Density-matrix conditions for a seven-site cluster with 15 bonds in the Hubbard model

The seven sites have one orbital each, and the 15 bonds are 1–2–3–4–5–6, 1–6, 1–7, 2–5, 2–6, 2–7, 3–6, 3–7, 4–6, 4–7 and 5–7. The Hamiltonian is H = −t Σ hᵢⱼ + U Σ nᵢ↑nᵢ↓, where hᵢⱼ = Σσ (c†ᵢσ cⱼσ + h.c.) hops along a bond. Here t = 1 and U = 4, so energies are in units of t.

We bound E₀, the lowest energy of this finite lattice model with seven electrons and any spin, by minimizing ⟨H⟩ under conditions that every two-electron density matrix obeys. The dual solutions are verified in interval arithmetic.

Bounds are rounded outwards (lower ones down, upper ones up, after a tiny safety margin that can shift even round values). Gaps, gains and their percentages come from the printed numbers.

The one-electron levels are −4.366, −0.670, 0 (twice), 0.550, 2 and 2.487, so seven free electrons leave an open shell, with three in the two orbitals at 0. The best determinant found gives E₀ ≤ −4.374 and a Lanczos vector of spin 1/2 over 1225 determinants gives E₀ ≤ −4.967, a correlation energy of 0.593.

Averaged over spin rotations and the four permutations of the sites that preserve H, the one- and two-electron density matrices have 287 distinct entries, which fix ⟨H⟩ and are tied by ⟨Σnᵢ⟩ = 7 and ⟨c†c(Σnᵢ − 7)⟩ = 0. Condition D asks for ⟨A†A⟩ ≥ 0 for every combination A of products cc, which gives blocks of 28 singlet and 21 triplet pairs. Alone, it lets all 21 electron pairs take the ground state of two electrons with the one-body terms divided by 6. That energy is at least −1.2768 for a singlet and −0.8395 for a triplet, so E₀ ≥ 21×(−1.2768) = −26.8128. This puts 6.43 electrons in one orbital.

Q does the same for c†c†, and G for c†c less a constant, with 49 charge and 49 spin operators. T1 and T2 ask for ⟨A†A + AA†⟩ ≥ 0 with A made of ccc or of c†cc, in which three-electron terms cancel; T2 has 343 spin-½ and 147 spin-3/2 operators. Symmetry splits the blocks further.

conditions | largest block | seconds | E₀ ≥ | gap/correlation energy
DQ | 17 | 0.09 | −6.561 | 269%
DG | 27 | 0.1 | −5.929 | 162%
DQG | 27 | 0.2 | −5.708 | 125%
DQG + T1 | 50 | 0.4 | −5.412 | 75%
DQG + T2 terms within a bond | 47 | 0.2 | −5.706 | 125%
DQG + T2 terms on any two sites | 71 | 0.2 | −5.619 | 110%
DQG + T1 + T2 | 155 | 1.9 | −5.279 | 53%
DQG at Sᶻ = ½, without the spin average | 53 | 1.2 | −5.611 | 109%

The optima found violate the missing conditions by these lowest eigenvalues, for A with a unit vector of coefficients over distinct products of spin orbitals.

optimum | Q (singlet, triplet) | G (charge, spin) | T1 (spin ½, 3/2) | T2 (spin ½, 3/2)
D | −2.3, −2.3 | −1.8, −16 | −2.4, −2.4 | −16, −16
DQ | imposed | −0.24, −0.29 | −0.12, −0.083 | −0.41, −0.37
DG | −0.17, −0.0089 | imposed | −0.21, −0.033 | −0.27, −0.085
DQG | imposed | imposed | −0.062, −0.029 | −0.085, −0.057
DQG + T1 | imposed | imposed | imposed | −0.021, −0.026

A most violated T2 operator at the DQG optimum has 1%, 50% and 49% of its weight on one, two and three sites. Of the 0.429 that T1 and T2 gain together, T1 alone brings 69% and T2 within bonds 0.5%. Taking one block out of DQG lowers its unrounded bound by 0.315 for G's spin block, 0.217 for Q's singlets, 0.181 for D's singlets, 0.026 for G's charge block and 0.001 for D's triplets, and by under 0.001 for Q's triplets. Some of the uncertified optimal moments compare with the symmetry-averaged trial state's as follows.

moment | DQ | DQG | all five | trial state
⟨n₁⟩ | 0.997 | 1.035 | 1.023 | 1.066
⟨n₂⟩ | 0.948 | 0.971 | 0.978 | 1.068
⟨n₃⟩ | 1.009 | 1.001 | 0.989 | 0.956
⟨n₄⟩ | 1.006 | 1.013 | 1.014 | 1.093
⟨n₆⟩ | 1.015 | 0.990 | 1.004 | 0.931
⟨n₁↑n₁↓⟩ | 0.065 | 0.108 | 0.114 | 0.149
⟨n₂↑n₂↓⟩ | 0.051 | 0.091 | 0.111 | 0.155
⟨n₃↑n₃↓⟩ | 0.066 | 0.078 | 0.086 | 0.071
⟨n₄↑n₄↓⟩ | 0.083 | 0.108 | 0.128 | 0.179
⟨n₆↑n₆↓⟩ | 0.074 | 0.084 | 0.107 | 0.080
⟨h₁₂⟩ | 1.137 | 0.863 | 0.867 | 0.749
⟨h₁₆⟩ | 0.453 | 0.555 | 0.560 | 0.631
⟨h₂₃⟩ | 0.328 | 0.450 | 0.452 | 0.370
⟨h₂₆⟩ | 0.549 | 0.508 | 0.481 | 0.442
⟨h₃₄⟩ | 0.822 | 0.702 | 0.714 | 0.646
⟨S₁·S₂⟩ | −0.582 | −0.198 | −0.203 | −0.098
⟨S₁·S₆⟩ | −0.071 | −0.093 | −0.104 | −0.201
⟨S₂·S₃⟩ | −0.027 | −0.089 | −0.058 | 0.051
⟨S₂·S₆⟩ | −0.130 | −0.067 | −0.045 | −0.037
natural occupation 3 | 1.292 | 1.171 | 1.194 | 1.000
natural occupation 4 | 1.220 | 1.135 | 1.110 | 1.000
natural occupation 5 | 0.466 | 0.766 | 0.758 | 0.950

As U varies, the first three rungs give these lower bounds.

U | best determinant | trial spin | E₀ ≤ | DQ | DG | DQG | last gap/correlation energy
−4 | −18.087 | 1/2 | −18.640 | −84.001 | −20.072 | −20.038 | 253%
1 | −8.365 | 1/2 | −8.460 | −8.711 | −8.628 | −8.518 | 61%
2 | −6.721 | 1/2 | −7.071 | −7.771 | −7.492 | −7.308 | 68%
4 | −4.374 | 1/2 | −4.967 | −6.561 | −5.929 | −5.708 | 125%
8 | −2.585 | 1/2 | −3.007 | −5.150 | −4.135 | −3.936 | 220%
16 | −1.357 | 1/2 | −1.701 | −3.691 | −2.536 | −2.387 | 199%